The best shape of cluster for the attractive Hubbard model on the square lattice with diagonal bonds at n = 1

Spin-½ electrons move on an infinite two-dimensional lattice. The bond vectors, in the lattice basis, are of two types:
  α (sides): (1,0), (0,1), with t = 1
  β (diagonals): (1,1), (1,−1), with t = −0.3
Each site has eight bonds.

  H = −Σ_bonds t T_ij + Σ_sites U d_i,

with T_ij = Σ_σ (c†_iσ c_jσ + h.c.), n_i = n_i↑ + n_i↓ and d_i = n_i↑ n_i↓. Here U = −8. There is n = 1 electron per site, and e is the ground-state energy per site.

Which of these clusters of five sites gives the highest lower bound on e? Sites are named by position, so 10 is the site at (1,0).
  (a) 00 02 11 21 30
  (b) 01 03 10 12 22
  (c) 01 02 10 13 21
  (d) 00 01 03 10 12
  (e) 01 02 11 20 22
  (f) 00 01 02 11 21
  (g) 01 02 10 11 21
  (h) 01 10 11 12 21
  (i) 00 01 02 10 11

Bounds are rounded outwards (lower ones down, upper ones up). Gaps come from the printed numbers.

Averaging a ground state over the lattice's symmetries keeps its energy and gives equivalent terms equal means. So if a cluster operator h has the same total coefficient, for each type of term, as one cell of H − μ Σ n_i, then e − μ = ⟨h⟩, which is at least the lowest level λ of h over all sectors of particle number and Sᶻ. Each bound has its own best μ, and a cluster's means refer to a mixture of the lowest states of h with the right density. A cell has two α bonds and two β bonds, so with the sites numbered as listed, equal weights are:
cluster | bonds | shape | weight of a bond (α, β) | of a site
(a) | α 34, β 13 23 45 | tree | 2, 2/3 | 1/5
(b) | α 45, β 13 14 24 | tree | 2, 2/3 | 1/5
(c) | α 12, β 13 24 35 | path | 2, 2/3 | 1/5
(d) | α 12 14, β 24 25 35 | triangle, two dangling sites | 1, 2/3 | 1/5
(e) | α 12 13, β 23 34 35 | triangle, two dangling sites | 1, 2/3 | 1/5
(f) | α 12 23 24 45, β 14 34 | two triangles, one dangling site | 1/2, 1 | 1/5
(g) | α 12 14 34 45, β 13 24 35 | three triangles | 1/2, 2/3 | 1/5
(h) | α 13 23 34 35, β 12 14 25 45 | four triangles | 1/2, 1/2 | 1/5
(i) | α 12 14 23 25 45, β 15 24 35 | five triangles | 2/5, 2/3 | 1/5

Upper bounds come from trial states. Uncorrelated sites, filled at random so as to minimize just the on-site terms, have energy −4. A BCS state (on-site pair amplitudes up to 0.44) gives e ≤ −4.4971. Separate strips holding 3/4 of the bonds, in matrix-product states of bond dimension 120, give e ≤ −4.4719. A gap is the distance from a lower bound to −4.4971, relative to the energy −4 + 4.4971 = 0.4971 gained over the uncorrelated sites.

Each bound is at its best μ. N lists the particle numbers in one optimal mixture, with uncertified probabilities.
cluster | equal weights | optimized weights | gap | N | seconds
(a) | −7.3218 | −6.5419 | 411% | 3 (0.042), 4 (0.444), 5 (0.029), 6 (0.443), 7 (0.042) | 0.3
(b) | −7.4014 | −6.5422 | 411% | 2 (0.176), 3 (0.005), 4 (0.282), 5 (0.141), 6 (0.182), 7 (0.006), 8 (0.208) | 0.3
(c) | −7.4015 | −6.6024 | 424% | 4 (0.365), 5 (0.270), 6 (0.365) | 0.2
(d) | −6.2326 | −5.5639 | 215% | 3 (0.007), 4 (0.438), 5 (0.109), 6 (0.439), 7 (0.007) | 0.4
(e) | −6.2164 | −5.5503 | 212% | 4 (0.50), 6 (0.50) | 0.4
(f) | −5.5109 | −5.1795 | 137% | 4 (0.45), 5 (0.10), 6 (0.45) | 0.2
(g) | −5.4325 | −5.1377 | 129% | 4 (0.493), 5 (0.013), 6 (0.494) | 0.4
(h) | −5.2383 | −5.0152 | 104% | 4 (0.50), 6 (0.50) | 0.2
(i) | −5.1367 | −4.9690 | 95% | 4 (0.48), 5 (0.04), 6 (0.48) | 0.4

Cluster (i) is best either way. Here a cluster with more bonds always gives the better optimized bound. Reweighting helps (b) most, by 0.8592.

The weights of (c), at μ = −4, round to
  h = −2 T_12 + 0.3 T_13 + 0.29 T_24 + 0.01 T_35 − 3.96 d_1 − 3.91 d_2 − 0.09 d_3 − 0.04 d_4 + 1.98 n_1 + 1.95 n_2 + 0.05 n_3 + 0.02 n_4.
With 0, 1, 2, … electrons the lowest levels are about 0.00, −0.30, −2.563, −2.569, −2.603, −2.603, −2.603, −2.562, −2.553, −0.30, 0.00. The proved minimum gives e ≥ −2.6030 − 4 = −6.6030. A separate certificate, not shown, has less rounded coefficients, and its own minimum over all particle numbers gives −6.6024.

The weights of (h), at μ = −4.46, round to
  h = −2(T_13 + T_23 + T_34 + T_35)/4 + 0.6(T_12 + T_14 + T_25 + T_45)/4 − 2.28(d_1 + d_2 + d_4 + d_5)/4 − 5.72 d_3 + 1.33(n_1 + n_2 + n_4 + n_5)/4 + 3.13 n_3.
The levels are about 0.00, 0.03, −0.31, −0.29, −0.556, −0.37, −0.554, −0.36, −0.523, 0.52, 0.92. The proved minimum gives e ≥ −0.5560 − 4.46 = −5.0160. A separate certificate with less rounded coefficients gives −5.0152.

For (i), at μ = −4.65, h is the sum over rows of the coefficient times the average of the operators.
operators | equal share | mean at equal shares (uncertified) | optimized coefficient, rounded
T_ij on α bonds, total −2:
  T_12 | 1/5 | 0.71 | −0.55
  T_14 | 1/5 | 0.87 | −0.3
  T_23 | 1/5 | 1.02 | −0.28
  T_25 | 1/5 | 0.66 | −0.56
  T_45 | 1/5 | 0.89 | −0.31
T_ij on β bonds, total 0.6:
  T_15 | 1/3 | −0.26 | 0.22
  T_24 | 1/3 | −0.36 | 0.31
  T_35 | 1/3 | −0.27 | 0.07
d_i, total −8:
  d_1 | 1/5 | 0.38 | −1.15
  d_2 | 1/5 | 0.56 | −4.63
  d_3 | 1/5 | 0.17 | 0.08
  d_4 | 1/5 | 0.47 | −1.11
  d_5 | 1/5 | 0.49 | −1.19
n_i, total 4.65:
  n_1 | 1/5 | 0.92 | 0.71
  n_2 | 1/5 | 1.34 | 2.52
  n_3 | 1/5 | 0.46 | −0.04
  n_4 | 1/5 | 1.12 | 0.69
  n_5 | 1/5 | 1.15 | 0.77
The levels are about 0.00, −0.08, −0.24, −0.27, −0.317, −0.319, −0.323, −0.25, −0.19, 0.86, 1.30. The proved minimum gives e ≥ −0.3233 − 4.65 = −4.9733. A separate certificate with less rounded coefficients gives −4.9690. Equal weights let ⟨n_2⟩ exceed ⟨n_3⟩ by 0.88, and the optimum brings both to about 1.00.

The gap 0.4719 of (i) splits among the terms of H by the difference of their uncertified means:
term | coefficient per site | mean in the bound | in the best trial state | part of the gap
T_ij on α bonds | −2 | 0.7261 | 0.4267 | 0.599
T_ij on β bonds | 0.6 | −0.2207 | −0.1046 | 0.070
d_i | −8 | 0.4230 | 0.4476 | −0.197

Two shapes can share H, each adding its own λ. Pairing (i) with (h) gives −4.9665, and pairing it with (a), (b), (c), (d), (e), (f) or (g) gains nothing at this precision.

Result: −4.9665 ≤ e ≤ −4.4971, a gap of 94%. The lower bound comes from pairing (i) with (h), by a separate certificate that is not shown.

With U tripled, the optimized bounds become (a) −13.2382, (b) −13.2390, (c) −13.2570, (d) −12.6823, (e) −12.6567, (f) −12.4401, (g) −12.4092, (h) −12.3801 and (i) −12.3804, so now (h) is best.